A nuclear rotor with two frozen quasiparticles at spin 7: bounds from sums of squares

A rigid core with rotational constants a_k = 1, 6, 2 carries a fixed angular momentum j = (11/2, 0, 9/2). Its energy is Σ a_k (S_k − j_k)², less the constant 70.75. On the 15 states of S = 7, with [S_x, S_y] = iS_z,
H = S_x² + 6 S_y² + 2 S_z² − 11 S_x − 18 S_z.
Bound the lowest eigenvalue E.

Bounds are rounded outwards (lower ones down, upper ones up). Gaps and percentages come from the printed numbers, unless stated otherwise.

A coherent state along the unit vector n has ⟨S_x²⟩ = 45.5 n_x² + 3.5, so ⟨H⟩ = 45.5 n_x² + 273 n_y² + 91 n_z² − 77 n_x − 126 n_z + 31.5. At n = (√0.5775, 0, 0.65), E ≤ −44.19. At the unrounded minimum the curvatures of ⟨H⟩/S are 21.98 and 79.54, so harmonic fluctuations would lower its −44.193 by (√79.54 − √21.98)²/4, to −48.667 (uncertified). With m the projection on the unrounded best n, the states m = 6 and 5 lie 50.8 and 96.8 above m = 7, and |⟨7|H|5⟩| ≈ 21.1. Mixing m ≥ 5 gives E ≤ −48.604, m ≥ 3 gives E ≤ −49.145 and m ≥ −1 gives E ≤ −49.229.

Berezin–Lieb. H is an integral over coherent-state projectors, which resolve the identity, of a function found by S_x → 8 n_x and S_x² → 8·8.5 n_x² − 4. So E is at least that function's minimum on the sphere. The function is 68 n_x² + 408 n_y² + 136 n_z² − 88 n_x − 144 n_z − 36. Adding −13.6 (n² − 1) and completing squares, E ≥ −36 + 13.6 − 44²/54.4 − 72²/122.4 ≥ −100.35.

Real squares. Adding −0.06 times the Casimir S_x² + S_y² + S_z² = 56 gives H − 3.36 = 0.94 S_x² + 5.94 S_y² + 1.94 S_z² − 11 S_x − 18 S_z. Completing each square, E ≥ 3.36 − 5.5²/0.94 − 9²/1.94 ≥ −70.58. Equality would need the sharp values S_x ≈ 5.85, S_y = 0 and S_z ≈ 4.64, against ΔS_y ΔS_z ≥ |⟨S_x⟩|/2 ≈ 2.925.

Complex squares are positive too, and bring in the commutators:
A = 0.81 S_x + 1.2 iS_y − 4.15, A†A = 0.6561 S_x² + 1.44 S_y² − 6.723 S_x − 0.972 S_z + 17.2225,
B = 1.81 S_z − 2.7 iS_y − 8.4, B†B = 7.29 S_y² + 3.2761 S_z² − 4.887 S_x − 30.408 S_z + 70.56.
With −0.19 times the Casimir,
H − 10.64 = 0.81 S_x² + 5.81 S_y² + 1.81 S_z² − 11 S_x − 18 S_z = A†A/0.81 + B†B/1.81 + r S_y² − 4.15²/0.81 − 8.4²/1.81,
where r = 5.81 − 1.2²/0.81 − 2.7²/1.81 ≈ 0.0046 > 0. So E ≥ 10.64 − 4.15²/0.81 − 8.4²/1.81 ≥ −49.61.

Diagonalization gives E ≤ −49.23063, which is about 5.04 below the best coherent state's −44.193. Gaps are shares of that 5.04. The ground state's unrounded moments give ⟨A†A/0.81⟩ ≈ 0.24, ⟨B†B/1.81⟩ ≈ 0.13 and ⟨r S_y²⟩ ≈ 0.0081. The harmonic estimate is too high by 11%. The best sums of squares of polynomials of degree d in the spin give these bounds, beside the (uncertified) moments of their dual solutions. Each row has its own certificate, which isn't printed, so d = 1 can beat the rounded squares above.
d | operators | E ≥ | gap | ⟨S_x²⟩ | ⟨S_y²⟩ | ⟨S_z²⟩ | ⟨S_x⟩ | ⟨S_z⟩ | time
1 | 4 | −49.58280 | 7.0% | 28.87 | 1.66 | 25.47 | 5.06 | 4.65 | 20 ms
2 | 9 | −49.23077 | 0.0028% | 29.10 | 1.76 | 25.13 | 5.08 | 4.63 | 60 ms
exact | – | −49.23064 | – | 29.10 | 1.76 | 25.13 | 5.08 | 4.63 | –

For other spins, with the linear terms multiplied by S/7, the energy, that scale and each method's gap are below. The row S = 7 uses the figures above, and the others unrounded ones.
S | E ≤ | scale | Berezin–Lieb | real squares | d = 1 | d = 2
7/2 | −7.00 | 2.57 | 1047% | 408% | 16% | 0.021%
7 | −49.23 | 5.04 | 1014% | 424% | 7.0% | 0.0028%
14 | −239.76 | 9.94 | 1002% | 435% | 3.4% | ≤0.01%
28 | −1045.23 | 19.7 | 996% | 439% | 1.6% | ≤0.01%